XY star of seven spins with a mode that stretches one bond and shortens another

With Pauli matrices X, Y, Z, and no cut-off on the quanta, whose energy is the unit,
H = h + a†a + gV(a + a†), g = 0.6,
h = 0.5(X₁X₂ + Y₁Y₂ + X₁X₃ + Y₁Y₃ + X₁X₄ + Y₁Y₄ + X₁X₅ + Y₁Y₅ + X₁X₆ + Y₁Y₆ + X₁X₇ + Y₁Y₇),
V = X₁X₃ + Y₁Y₃ − X₁X₄ − Y₁Y₄.
Enclose the lowest energy E.

Bounds are rounded outwards (lower ones down, upper ones up). Gaps come from the printed numbers.

h has the lowest level −3.464. With |A|² = A†A, dropping |a + gV|² leaves h − 0.36V² ≥ −5.330, where
V² = 4 − 2(Z₁Z₃ + Z₁Z₄ + X₃X₄ + Y₃Y₄).
The bound ignores the commutators
C = [h, V] = i(Z₁X₂Y₃ − Z₁Y₂X₃ − Z₁X₂Y₄ + Z₁Y₂X₄ − Z₁X₃Y₅ + Z₁Y₃X₅ − Z₁X₃Y₆ + Z₁Y₃X₆ − Z₁X₃Y₇ + Z₁Y₃X₇ + Z₁X₄Y₅ − Z₁Y₄X₅ + Z₁X₄Y₆ − Z₁Y₄X₆ + Z₁X₄Y₇ − Z₁Y₄X₇) − 2i(Z₁X₃Y₄ − Z₁Y₃X₄),
D = [V, C] = −4(X₁X₂ + Y₁Y₂ + X₁X₃ + Y₁Y₃ + X₁X₄ + Y₁Y₄ + X₁X₅ + Y₁Y₅ + X₁X₆ + Y₁Y₆ + X₁X₇ + Y₁Y₇) + 4(X₁X₂Y₃Y₄ + Y₁Y₂X₃X₄ + X₁Y₃Y₄X₅ + Y₁X₃X₄Y₅ + X₁Y₃Y₄X₆ + Y₁X₃X₄Y₆ + X₁Y₃Y₄X₇ + Y₁X₃X₄Y₇) − 2(X₁Y₂X₃Y₄ + X₁Y₂Y₃X₄ + Y₁X₂X₃Y₄ + Y₁X₂Y₃X₄ + X₁X₃Y₄Y₅ + X₁Y₃X₄Y₅ + Y₁X₃Y₄X₅ + Y₁Y₃X₄X₅ + X₁X₃Y₄Y₆ + X₁Y₃X₄Y₆ + Y₁X₃Y₄X₆ + Y₁Y₃X₄X₆ + X₁X₃Y₄Y₇ + X₁Y₃X₄Y₇ + Y₁X₃Y₄X₇ + Y₁Y₃X₄X₇),
C†C = 24 + 4(X₂X₃ + Y₂Y₃ + X₂X₄ + Y₂Y₄ + X₂X₅ + Y₂Y₅ + X₂X₆ + Y₂Y₆ + X₂X₇ + Y₂Y₇ + X₃X₅ + Y₃Y₅ + X₃X₆ + Y₃Y₆ + X₃X₇ + Y₃Y₇ + X₄X₅ + Y₄Y₅ + X₄X₆ + Y₄Y₆ + X₄X₇ + Y₄Y₇ + X₅X₆ + Y₅Y₆ + X₅X₇ + Y₅Y₇ + X₆X₇ + Y₆Y₇) − 2(Z₂Z₃ + Z₂Z₄ + Z₃Z₅ + Z₃Z₆ + Z₃Z₇ + Z₄Z₅ + Z₄Z₆ + Z₄Z₇) − 8(X₃X₄ + Y₃Y₄ + Z₃Z₄) + 2(X₂X₃Y₄Y₅ + X₂Y₃X₄Y₅ + Y₂X₃Y₄X₅ + Y₂Y₃X₄X₅ + X₂X₃Y₄Y₆ + X₂Y₃X₄Y₆ + Y₂X₃Y₄X₆ + Y₂Y₃X₄X₆ + X₂X₃Y₄Y₇ + X₂Y₃X₄Y₇ + Y₂X₃Y₄X₇ + Y₂Y₃X₄X₇ + X₃Y₄X₅Y₆ + X₃Y₄Y₅X₆ + Y₃X₄X₅Y₆ + Y₃X₄Y₅X₆ + X₃Y₄X₅Y₇ + X₃Y₄Y₅X₇ + Y₃X₄X₅Y₇ + Y₃X₄Y₅X₇ + X₃Y₄X₆Y₇ + X₃Y₄Y₆X₇ + Y₃X₄X₆Y₇ + Y₃X₄Y₆X₇) − 4(X₂Y₃Y₄X₅ + Y₂X₃X₄Y₅ + X₂Y₃Y₄X₆ + Y₂X₃X₄Y₆ + X₂Y₃Y₄X₇ + Y₂X₃X₄Y₇ + X₃X₄Y₅Y₆ + Y₃Y₄X₅X₆ + X₃X₄Y₅Y₇ + Y₃Y₄X₅X₇ + X₃X₄Y₆Y₇ + Y₃Y₄X₆X₇).

Eigenstates have ⟨[H, Va]⟩ = ⟨(C − V)a − gV²⟩ = 0. Adding cg times this and its adjoint turns the square into |a + g(1 − c)V − gcC|², and leaves h − g²[(1 + c²)V² − c(1 − c)D + c²C†C]. Its lowest level, a lower bound on E for any c, is at least −5.070 at c = 0.02, −4.956 at 0.03, −4.761 at 0.05, −4.957 at 0.1 and −5.422 at 0.15 (near the best of eleven values tried, 50 ms in all). For c = 0.05 the operator is
h − 0.3609V² + 0.0171D − 0.0009C†C.

The adiabatic bound works with the coordinate q = (a + a†)/2 instead. The zero-point energy of an oscillator of frequency κ gives a†a ≥ (1 − κ²)q² − (1 − κ)/2, and what is left can be minimized at each q. The lowest level of h + 1.2qV is concave in q, so it lies above its chords, and its slope is at most 3.48 in size. At q = 0, ±0.25, …, ±2 it is at least −3.465, −3.51, −3.828, −4.533, −5.285, −6.059, −6.848, −7.647, −8.454. With κ = 0.1 the worst piece is −2.054 − 3.196q + 0.99q² − 0.45, at q ≈ 1.614, so E ≥ −5.084. A finer and wider grid gives −5.082 at κ = 0.1, and a coherent state at q = 1.625 gives E ≤ −4.604.

Ritz gives −3.622 with 1 quantum, −3.923 with 2, −4.415 with 4 and −4.6191 with 8. From below, E ≥ x if every 128×128 pivot Fₙ = h + n − x − (n + 1)g²VFₙ₊₁⁻¹V is positive, where a completed square shows Fₙ ≥ n/2 for large n. With that and Ritz at 27 quanta, E is in [−4.6257122, −4.6257121] (0.6 s). Relative to the shift from h's level (≈ 1.16) the gaps are 61% (square), 12% (commutator) and 39% (adiabatic).

uncertified means | h | V² | D | C†C
lowest level at c = 0 | −2.45 | 8.00 | 39.19 | 104.00
at c = 0.05 | −2.45 | 8.00 | 39.19 | 104.03
Ritz state, with ⟨a†a⟩ ≈ 2.5 | −2.07 | 7.57 | 11.81 | 64.71

As g varies, with the lower bounds on the left:
g | square | commutator (c) | adiabatic (κ) | E | coherent state
0.15 | −3.520 | −3.482 (0.1) | −3.500 (0.93) | [−3.473, −3.472] | −3.464
0.3 | −3.710 | −3.539 (0.15) | −3.615 (0.7) | [−3.502, −3.501] | −3.464
0.45 | −4.107 | −3.735 (0.1) | −3.999 (0.2) | [−3.622, −3.621] | −3.545
0.6 | −5.330 | −4.761 (0.05) | −5.082 (0.1) | [−4.626, −4.625] | −4.604
0.9 | −8.930 | −8.088 (0.03) | −8.468 (0.05) | [−7.985, −7.984] | −7.977
1.2 | −13.970 | −12.961 (0.02) | −13.411 (0) | [−12.914, −12.913] | −12.910